Bounds on ⟨p₁·p₂⟩ and ⟨1/r₂⟩ in the lowest D state of charges −2, −1, +4 with masses 1, 3, ∞

Particles 1, 2 and 3 have charges −2, −1, +4 and masses 1, 3, ∞, and move in continuous space. With ħ = 1,
H = p₁²/2 + p₂²/6 − 8/r₁ − 4/r₂ + 2/r₁₂,
where r₁ and r₂ are measured from particle 3.
The D sector has L = 2 and even parity. Enclose ⟨p₁·p₂⟩ and ⟨1/r₂⟩ in the lowest D state of the exact problem.

Bounds and intervals are rounded outwards (lower ends down, upper ends up), but coefficients to the nearest. The percentage comes from the printed bounds.

Let E(h) be the sector's lowest level for H + hO. The exact state of H is a trial function for it, so E(h) ≤ E(0) + h⟨O⟩, and for h > 0
(E(h) − E(0))/h ≤ ⟨O⟩ ≤ (E(0) − E(−h))/h.
Both sides need lower bounds on E(±h), but only an upper bound on E(0), which Rayleigh–Ritz gives. The lower bounds are Temple's E ≥ ⟨H⟩ − σ²/(ρ − ⟨H⟩), with σ² the variance of Lehmann's optimal function. The number ρ bounds the second level of H ± hO from below. It comes from a comparison atom with a fixed centre, by Bazley's projection, which replaces 1/r₁₂ by the inverse of the matrix of r₁₂ on a few hydrogenic states. If each energy is enclosed to within δ, then for small h the interval's width is about |E″|h + 2δ/h, and the two errors balance at h = √(2δ/|E″|). There is no bound where no trial function gets below ρ at one of ±h.

O = p₁·p₂ in the D state. The functions are
ψ = [w₂²P(Ω) + w₁w₂P(Ω − 2) + w₁²P(Ω − 4)] exp(−8r₁ − 3.4r₂) + [w₁²P(Ω − 1) + w₁w₂P(Ω − 2)] exp(−3.4r₁ − 12r₂) + [w₂²P(Ω − 2) + w₁w₂P(Ω − 3)] exp(−6.2r₁ − 6.2r₂),
where wⱼ = xⱼ + iyⱼ, and each P(n) is any polynomial of degree n in r₁, r₂, r₁₂ (absent for n < 0).
h | ⟨O⟩ at Ω = 2 (17 terms, 0.2 s) | ⟨O⟩ at Ω = 3 (43 terms, 0.6 s) | ⟨O⟩ at Ω = 5 (165 terms, 10 s)
0.03 | no bound | no bound | no bound
0.009 | no bound | no bound | no bound
0.003 | [−21, 37] | [−2.4, 4.3] | [−0.05, 0.09]
0.0009 | [−69, 80] | [−8, 10] | [−0.13, 0.17]
0.0003 | [−206, 217] | [−23, 25] | [−0.37, 0.41]
0.00009 | [−688, 699] | [−77, 78] | [−1.3, 1.3]
At h = −0.003, |p₁·p₂| ≤ (p₁² + p₂²)/2 gives H + hO ≥ 0.4985p₁² + 0.16517p₂² − 8/r₁ − 4/r₂ + 2/r₁₂ (coefficients rounded). Without the repulsion its second level is 1s4d at −33.6099, and projecting on 9 states gives −32.4825, which rounds down to ρ = −32.483. The last column's entry at h = 0.003 comes from E(−0.003) ≥ −32.668606, E(0) ≤ −32.668357 and E(0.003) ≥ −32.668493, and the others likewise from bounds that aren't shown. The Ritz functions themselves give ⟨O⟩ = −0.007, −0.002 and −0.001, uncertified.

O = 1/r₂ in the D state.
h | ⟨O⟩ at Ω = 2 (17 terms, 0.08 s) | ⟨O⟩ at Ω = 3 (43 terms, 0.4 s) | ⟨O⟩ at Ω = 5 (165 terms, 7 s)
0.2 | [0.20, 1.00] | [0.58, 0.74] | [0.635, 0.705]
0.06 | [−0.5, 1.7] | [0.53, 0.80] | [0.658, 0.683]
0.02 | [−2.5, 3.8] | [0.31, 1.02] | [0.661, 0.680]
0.006 | [−10, 11] | [−0.5, 1.9] | [0.650, 0.690]
0.002 | [−31, 32] | [−2.8, 4.2] | [0.61, 0.73]
0.0006 | [−103, 104] | [−11, 13] | [0.48, 0.86]
At h = −0.02, H + hO = 0.5p₁² + (1/6)p₂² − 8/r₁ − 4.02/r₂ + 2/r₁₂. Without the repulsion its second level is 1s4d at −33.5150, and projecting on 9 states gives −32.3904, which rounds down to ρ = −32.391. The last column's entry at h = 0.02 comes from E(−0.02) ≥ −32.681938, E(0) ≤ −32.668357 and E(0.02) ≥ −32.655131, and the others likewise from bounds that aren't shown. The Ritz functions themselves give ⟨O⟩ = 0.713, 0.679 and 0.670, uncertified. Second differences of Ritz values give |E″| ≈ 0.34, so the balance predicts h ≈ 0.025 at Ω = 5 (δ = 1.1e-4), and is quoted only where it fits the table.

What follows, from the best two ends in each table.
−0.05 ≤ ⟨p₁·p₂⟩ ≤ 0.09. Its sign isn't decided.
0.661 ≤ ⟨1/r₂⟩ ≤ 0.680, a width of 2.8% of its midpoint. By Jensen's inequality ⟨r₂⟩ ≥ 1.47.